Two-electron density-matrix bounds for HAsAsH, (12e, 10o)

The model geometry is planar C2h, with these bond lengths in Å: As1–As2 2.24; As1–H1, As2–H2 1.53. Angle: H1–As1–As2 93°. Dihedral: H1–As1–As2–H2 180°. H is the Coulomb Hamiltonian of 12 electrons in the 10 natural orbitals of a ¹Ag CASSCF/cc-pVDZ solution, with 28 inner orbitals (10 ag, 4 bg, 4 au, 10 bu) kept full. This finite model is defined by its integrals in double precision, and its lower bounds say nothing about the continuum.

Orbitals (C2h labels; main atomic weights):
1 (ag): mainly s; As 4s 91%
2 (bu): mainly s; As 4s 76%, As 4p 18%
3 (bu): mixed; As 4p 60%, H 1s 39%
4 (ag): σ(As–As, As–H); As 4p 70%, H 1s 26%
5 (ag): σ(As1–As2); As 4p 72%, H 1s 26%
6 (au): π(As1–As2); As 4p 99%
7 (bg): π*(As1–As2); As 4p 99%
8 (bu): σ*(As1–As2); As 4p 74%, H 1s 23%
9 (bu): σ*(As–As, As–H); As 4p 43%, H 1s 31%
10 (ag): mixed; As 4p 52%, H 1s 39%

The determinant Φ with occupations |2222220000⟩ lies at −4469.4872 hartree. E is H's lowest singlet eigenvalue, in millihartree (mEh) from there, and −E will be called the correlation energy. How closely does each positivity condition bound E, and what does it forbid?

Energy bounds are rounded outwards (lower ones down, upper ones up). The gaps and percentages that follow come from the printed numbers, and are rounded down where marked ≥.

⟨H⟩ is linear in the one- and two-electron density matrices (the moments), so its minimum under conditions that every state obeys is a lower bound, here certified in interval arithmetic. The minimizing moments are called the optimum. With annihilators a, occupations n = a†a and their total N, ⟨B†B⟩ ≥ 0 for any linear combination B of monomials aa (D), a†a† (Q) or a†a (G). For aaa (T1) or a†aa (T2), the three-electron terms cancel in ⟨B†B + BB†⟩ ≥ 0. The moments are spin-invariant, and obey the sum rules ⟨X(N − 12)⟩ = ⟨XS_z⟩ = 0 for X = 1 or a†a. So the 12 electrons form 21 singlet and 45 triplet pairs, and the 8 holes 10 and 18. The 803 distinct moments fill blocks of these sizes.
operators | Ag | Bg | Au | Bu
D, Q, spin 0 | 22 | 8 | 8 | 17
D, Q, spin 1 | 12 | 8 | 8 | 17
G, spin 0 | 34 | 16 | 16 | 34
G, spin 1 | 34 | 16 | 16 | 34
T1, spin 1/2 | 100 | 65 | 65 | 100
T1, spin 3/2 | 32 | 28 | 28 | 32
T2, spin 1/2 | 304 | 196 | 196 | 304
T2, spin 3/2 | 132 | 93 | 93 | 132

H couples Φ by V = 95 mEh to a function with occupations |2222202000⟩ that lies Δ = 294 above it, so those two alone reach about Δ/2 − √(V² + Δ²/4) = −28. Full CI (3,620 ¹Ag functions) gives a state Ψ with the leading weights |2222220000⟩ 0.884, |2222202000⟩ 0.049, |2222111100⟩ 0.0076, |2221120110⟩ 0.0048, |2211220011⟩ 0.0046, |2212120101⟩ 0.0038 and occupations 1.994, 1.990, 1.973, 1.967, 1.962, 1.873, 0.133, 0.046, 0.032, 0.030. Ψ proves E ≤ −94.182 and is numerically exact, so a lower bound's gap to that is its own slack. Among cheaper upper bounds, CISD (102 functions) gives −86.7, CISDT (479 functions) gives −87.6 and CISDTQ (1,449 functions) gives −93.95.

In the ladder, Pauli caps each spin orbital at one electron. An eigenvalue is the least value of a condition's mean square over B with coefficients of norm 1, and the last column has those below −10⁻⁵ of the next two conditions, at each optimum.
conditions | E ≥ | gap | gap over −E | seconds | eigenvalues
D | −9112 | 9017.818 | 9575% | 0.4 | Q −4.9, G −29
D+Pauli | −5693 | 5598.818 | 5945% | 0.3 | Q −1.0, G −9.8
DQ | −812 | 717.818 | 762% | 0.4 | G −2.7, T1 −0.47
DG | −140.8 | 46.618 | 49% | 0.5 | Q −0.10, T1 −0.094
DQG | −113.42 | 19.238 | 20% | 0.7 | T1 −0.0097, T2 −0.017
DQG+T1 | −104.91 | 10.728 | 11% | 1.6 | T2 −0.0077
DQG+T2 | −94.781 | 0.599 | 0.64% | 11 | –
DQG+T1+T2 | −94.781 | 0.599 | 0.64% | 15 | –

D alone lets orbital 1 [mainly s] hold 4.30 electrons, and Pauli closes 38% of the D gap.

The D+Pauli optimum violates Q, for example on orbitals 2 [mainly s] and 3 [mixed]. For B = a†₂↑a†₃↑, B†B = (1−n₂↑)(1−n₃↑) = 1 − n₂↑ − n₃↑ + n₂↑n₃↑ has the rounded mean 0.000 in Ψ, but −0.934 in that optimum. In all, Q closes 87% of the D+Pauli gap. Imposing this inequality alone gives E ≥ −5642, or 1.0% of the gain from Q. All of Q on these 2 orbitals gives E ≥ −5628, or 1.3% of that gain.

The DQ optimum violates G, for example on orbitals 6 [π(As1–As2)] and 7 [π*(As1–As2)]. For B = a†₆↑a₇↑, B†B = (1−n₆↑)n₇↑ = n₇↑ − n₆↑n₇↑ has the mean 0.062 in Ψ, but −0.573 in that optimum. In all, G closes 97% of the DQ gap. Imposing this inequality alone gives E ≥ −808, or 0.6% of the gain from G. All of G on these 2 orbitals gives E ≥ −803, or 1.3% of that gain.

The DG optimum violates Q, for example on orbitals 4 [σ(As–As, As–H)], 6 [π(As1–As2)] and 7 [π*(As1–As2)]. Take B₁ = a†₇↑a†₇↓, B₂ = a†₆↑a†₆↓ and B₃ = a†₄↑a†₄↓.
rounded mean of | Ψ | DG
B₁†B₁ = (1−n₇↑)(1−n₇↓) = 1 − n₇↑ − n₇↓ + n₇↑n₇↓ | 0.923 | 0.879
B₂†B₂ = (1−n₆↑)(1−n₆↓) = 1 − n₆↑ − n₆↓ + n₆↑n₆↓ | 0.053 | 0.072
B₃†B₃ = (1−n₄↑)(1−n₄↓) = 1 − n₄↑ − n₄↓ + n₄↑n₄↓ | 0.006 | 0.003
B₁†B₂ = a₇↓a₇↑a†₆↑a†₆↓ = a†₆↑a†₆↓a₇↓a₇↑ | −0.220 | −0.249
B₁†B₃ = a₇↓a₇↑a†₄↑a†₄↓ = a†₄↑a†₄↓a₇↓a₇↑ | −0.018 | −0.059
B₂†B₃ = a₆↓a₆↑a†₄↑a†₄↓ = a†₄↑a†₄↓a₆↓a₆↑ | 0.005 | −0.027
For B = B₁ + 2B₂ + 2B₃, the last column gives ⟨B†B⟩ = 0.879 + 4×0.072 + 4×0.003 − 4×0.249 − 4×0.059 − 8×0.027 = −0.269, against 0.247 in Ψ. In all, Q closes 59% of the DG gap. Imposing this 3×3 block alone gives E ≥ −140.4, or 1.5% of the gain from Q. All of Q on these 3 orbitals gives E ≥ −140.4, or 1.5% of that gain.

The DQG optimum violates T1, for example on orbitals 2 [mainly s], 6 [π(As1–As2)] and 7 [π*(As1–As2)]. Take B₁ = a₆↑a₂↓a₂↑ and B₂ = a₇↓a₇↑a₆↑ (braces are anticommutators).
rounded mean of | Ψ | DQG
{B₁†, B₁} = n₂↑n₂↓n₆↑ + (1−n₂↑)(1−n₂↓)(1−n₆↑) = 1 − n₂↑ − n₂↓ − n₆↑ + n₂↑n₂↓ + n₂↑n₆↑ + n₂↓n₆↑ | 0.9309 | 0.9225
{B₂†, B₂} = n₆↑n₇↑n₇↓ + (1−n₆↑)(1−n₇↑)(1−n₇↓) | 0.0037 | 0.0039
{B₁†, B₂} = [n₆↑ + (1−n₆↑)]a†₂↑a†₂↓a₇↓a₇↑ = a†₂↑a†₂↓a₇↓a₇↑ | −0.0422 | −0.0734
In the last column the cross term's size exceeds the Cauchy–Schwarz limit √(0.9225×0.0039) = 0.0600. For B = B₁ + 10B₂, ⟨B†B + BB†⟩ = 0.9225 + 100×0.0039 − 20×0.0734 = −0.1555, against 0.4569 in Ψ. In all, T1 closes 44% of the DQG gap. Imposing this 2×2 block alone gains next to nothing. All of T1 on these 3 orbitals gains next to nothing.

The DQG optimum violates T2, for example on orbitals 4 [σ(As–As, As–H)], 5 [σ(As1–As2)], 7 [π*(As1–As2)], 8 [σ*(As1–As2)] and 9 [σ*(As–As, As–H)]. Take B₁ = a†₇↓a₉↑a₄↑ and B₂ = a†₇↓a₈↑a₅↑.
rounded mean of | Ψ | DQG
{B₁†, B₁} = n₄↑(1−n₇↓)n₉↑ + (1−n₄↑)n₇↓(1−n₉↑) = n₇↓ − n₄↑n₇↓ + n₄↑n₉↑ − n₇↓n₉↑ | 0.0106 | 0.0098
{B₂†, B₂} = n₅↑(1−n₇↓)n₈↑ + (1−n₅↑)n₇↓(1−n₈↑) | 0.0117 | 0.0022
{B₁†, B₂} = [(1−n₇↓) + n₇↓]a†₄↑a†₉↑a₈↑a₅↑ = a†₄↑a†₉↑a₈↑a₅↑ | 0.0057 | 0.0070
In the last column the cross term's size exceeds the Cauchy–Schwarz limit √(0.0098×0.0022) = 0.0046. For B = B₁ − 2B₂, ⟨B†B + BB†⟩ = 0.0098 + 4×0.0022 − 4×0.0070 = −0.0094, against 0.0346 in Ψ. In all, T2 closes 97% of the DQG gap. Imposing this 2×2 block alone gives E ≥ −113.40, or 0.1% of the gain from T2. All of T2 on these 5 orbitals gives E ≥ −113.01, or 2.2% of that gain.

The DQG+T1 optimum violates T2, for example on orbitals 1 [mainly s], 6 [π(As1–As2)], 7 [π*(As1–As2)] and 9 [σ*(As–As, As–H)]. Take B₁ = a†₉↓a₆↑a₁↑, B₂ = a†₁↓a₉↑a₆↑ and B₃ = a†₁↓a₇↑a₁↑.
rounded mean of | Ψ | DQG+T1
{B₁†, B₁} = n₁↑n₆↑(1−n₉↓) + (1−n₁↑)(1−n₆↑)n₉↓ = n₉↓ + n₁↑n₆↑ − n₁↑n₉↓ − n₆↑n₉↓ | 0.9218 | 0.9193
{B₂†, B₂} = (1−n₁↓)n₆↑n₉↑ + n₁↓(1−n₆↑)(1−n₉↑) | 0.0606 | 0.0619
{B₃†, B₃} = n₁↑(1−n₁↓)n₇↑ + (1−n₁↑)n₁↓(1−n₇↑) | 0.0019 | 0.0014
{B₁†, B₂} = [n₆↑ + (1−n₆↑)]a†₁↑a†₁↓a₉↓a₉↑ = a†₁↑a†₁↓a₉↓a₉↑ | −0.0135 | −0.0217
{B₁†, B₃} = [n₁↑ + (1−n₁↑)]a†₁↓a†₆↑a₉↓a₇↑ = a†₁↓a†₆↑a₉↓a₇↑ | −0.0187 | −0.0288
{B₂†, B₃} = [(1−n₁↓) + n₁↓]a†₆↑a†₉↑a₇↑a₁↑ = a†₆↑a†₉↑a₇↑a₁↑ | 0.0055 | 0.0089
For B = B₁ − 3B₂ + 23B₃, the last column gives ⟨B†B + BB†⟩ = 0.9193 + 9×0.0619 + 529×0.0014 + 6×0.0217 − 46×0.0288 − 138×0.0089 = −0.2058, against 0.9341 in Ψ. In all, T2 closes 94% of the DQG+T1 gap. Imposing this 3×3 block alone gains next to nothing. All of T2 on these 4 orbitals gives E ≥ −104.84, or 0.7% of the gain from T2.

The optima's moments, here and above, are uncertified. In this selection, n with no arrow counts both spins, and S is an orbital's spin.
rounded mean of | Ψ | DQG+T1+T2 | DQG+T1 | DQG | DQ
n₁ | 1.994 | 1.994 | 1.990 | 1.986 | 1.898
n₂ | 1.990 | 1.990 | 1.986 | 1.979 | 1.807
n₃ | 1.973 | 1.973 | 1.971 | 1.967 | 1.164
n₄ | 1.967 | 1.966 | 1.954 | 1.954 | 1.110
n₅ | 1.962 | 1.961 | 1.957 | 1.953 | 1.166
n₆ | 1.873 | 1.872 | 1.864 | 1.857 | 1.114
n₇ | 0.133 | 0.134 | 0.152 | 0.176 | 1.027
n₈ | 0.046 | 0.047 | 0.054 | 0.053 | 0.960
n₉ | 0.032 | 0.033 | 0.038 | 0.038 | 0.855
n₁₀ | 0.030 | 0.030 | 0.034 | 0.037 | 0.897
a†₇↑a†₇↓a₆↓a₆↑ | −0.220 | −0.219 | −0.226 | −0.226 | −0.353
a†₈↑a†₈↓a₅↓a₅↑ | −0.061 | −0.063 | −0.068 | −0.070 | −0.158
a†₁₀↑a†₁₀↓a₃↓a₃↑ | −0.048 | −0.048 | −0.045 | −0.049 | 0.008
S₆·S₇ | −0.011 | −0.010 | −0.011 | −0.010 | 0.762
S₃·S₄ | −0.006 | −0.006 | −0.005 | −0.004 | 0.369

So −94.781 ≤ E ≤ −94.182. CISD provably holds at least 86.7/113.42 ≥ 76.4% of the correlation energy by DQG, and 86.7/94.781 ≥ 91.4% by DQG+T1+T2.